Rotational levels of ⁹Be¹⁹F⁻ up to J = 40

For the ¹Σ⁺ state of ⁹Be¹⁹F⁻, let ρ = r/(1.428 Å) > 0 be the scaled bond length and z = 1 − 1/ρ. At rotational quantum number J, in cm⁻¹,

H_J = 1.352(−d²/dρ² + J(J + 1)/ρ²) + V, V = 191900z² − 204000z³ − 168000z⁴ − 69000z⁵ + 1800000z⁶.

The constant B = 1.352 belongs to the reduced mass 6.1126 u. V was fitted to CCSD(T)/def2-TZVPPD energies from 1.20 to 1.87 Å (rms error 4 cm⁻¹ about its unrounded minimum) and made to keep a single well outside that range; the rounded numbers define H_J.

Bound the lowest eigenvalue E(J) for J ≤ 40, and the rotational constant B₀ = 1.352⟨1/ρ²⟩ of the J = 0 state. All claims are about this model, not about experiment.

Bounds, including the coefficients of linear ones, the range of B₀'s percentage change and any figure marked "at least", are rounded outwards (lower ones down, upper ones up). Gaps and percentages come from the printed numbers.

By Sturm's theorem V ≥ 123930(z − 0.00042)² − 0.1 for all z < 1. The right side is Kratzer's potential, 123930/ρ² − 247755.9/ρ + 123825.8. Its 1/ρ² term joins the centrifugal one, leaving a Coulomb problem at any J. With g = 123930/1.352 = 91664.2012 and n = ½ + √(g + (J + ½)²),

E(J) ≥ 123930·0.99958²·(1 − g/n²) − 0.1.

At J = 0, n = 303.261377 and E ≥ 408; at J = 40, n = 305.957773 and E ≥ 2573. The curve 123000z², also under V and with its own g = 90976.3314, gives a lower bound β on the next level when n is raised by 1.

Trial functions ρ^p exp(−bρ) have rational moments. For J = 0 take p = 375.8 and b = 374, so that (751.6 − k)⟨zᵏ⁺¹⟩ = (3.6 − 2k)⟨zᵏ⟩ + k⟨zᵏ⁻¹⟩ and ⟨z⟩ = 0.00479, ⟨z²⟩ = 0.00134248, ⟨z³⟩ = 1.206×10⁻⁵, ⟨z⁴⟩ = 5.34×10⁻⁶, ⟨z⁵⟩ = 3.31×10⁻⁸ and ⟨z⁶⟩ = 3.55×10⁻⁸. The kinetic energy is 1.352·374²/750.6 = 251.948 and ⟨V⟩ = 257.621 − 2.461 − 0.897 − 0.002 + 0.064. The sum ε, rounded up below, is an upper bound, and with the variance σ² Temple's lower bound is ε − σ²/(β − ε).

J | Kratzer's bound | p | b | ε | σ² | β | Temple's bound
0 | 408 | 375.8 | 374 | 506.28 | 590 | 1214 | 505.43
10 | 555 | 375.1 | 373 | 653.66 | 595 | 1360 | 652.80
20 | 970 | 373.9 | 371 | 1067.74 | 602 | 1771 | 1066.88
30 | 1645 | 372.3 | 368 | 1744.98 | 609 | 2440 | 1744.10
40 | 2573 | 370.1 | 364 | 2679.49 | 616 | 3360 | 2678.57

At J = 40 the gap between the bounds, relative to the rotational energy 2173, is 4.9% with Kratzer's curve (200 ms) and 0.042% with Temple's (70 ms, given β). Mixing in the powers ρ^(p−2) to ρ^(p+2) gives [2679.26907, 2679.27004], or 4.5×10⁻⁵% (4 ms, given β, p and b), and with ρ^(p−4) to ρ^(p+4) the gap is 4.6×10⁻⁷% (7 ms). Those nine functions give 506.07684 ≤ E(0) ≤ 506.07686, 653.45341 ≤ E(10) ≤ 653.45343, 1067.54022 ≤ E(20) ≤ 1067.54023, 1744.77124 ≤ E(30) ≤ 1744.77125 and 2679.26991 ≤ E(40) ≤ 2679.26992.

H_J is linear in λ = J(J + 1), so E is a minimum of linear functions and concave in λ. It lies above the chord from λ = 0 to 1640, and below the line given by the J = 0 trial function, whose ⟨1/ρ²⟩ is 748²/(751.6·750.6). For all 41 values of J at once,

506.07 + 1.32511λ ≤ E(J) ≤ 506.28 + 1.34087λ.

At J = 20 (λ = 420) this reads 1062.6162 ≤ E ≤ 1069.4454. The chord loses 4.9 there, against 98 for Kratzer's curve.

B₀ is the slope at λ = 0, so it lies between the slopes of the chords on either side. The operator is just as well defined for the unphysical λ = ±¼. Thirteen functions give E ≥ 505.74163998 at λ = −¼, E ≤ 506.07685068 at 0 and E ≥ 506.41206017 at ¼, so 1.3408379 ≤ B₀ ≤ 1.3408428. Zero-point motion thus changes the rotational constant of ⁹Be¹⁹F⁻ by −0.8256% to −0.8252%. Dunham's first-order estimate, with ω = 2√(1.352·191900) and a₁ = −204000/191900 − 2, is B + 3B²(1 + a₁)/ω = 1.3408947, too high by at least 5.1×10⁻⁵.

Concavity also makes the rigid rotor E(0) + B₀λ an upper bound. Its certified excess, beside the usual centrifugal estimate (1.352²/191900)λ², is:

J | excess | estimate
10 | [0.11557, 0.11616] | 0.115256
20 | [1.6885, 1.6907] | 1.68026
30 | [8.2848, 8.2895] | 8.2384
40 | [25.7810, 25.7892] | 25.619

At J = 40 the estimate is too low by at least 0.16.

Gaps and ratios use the printed bounds unless stated. Intermediate decimals and uncertified values are each rounded from full precision.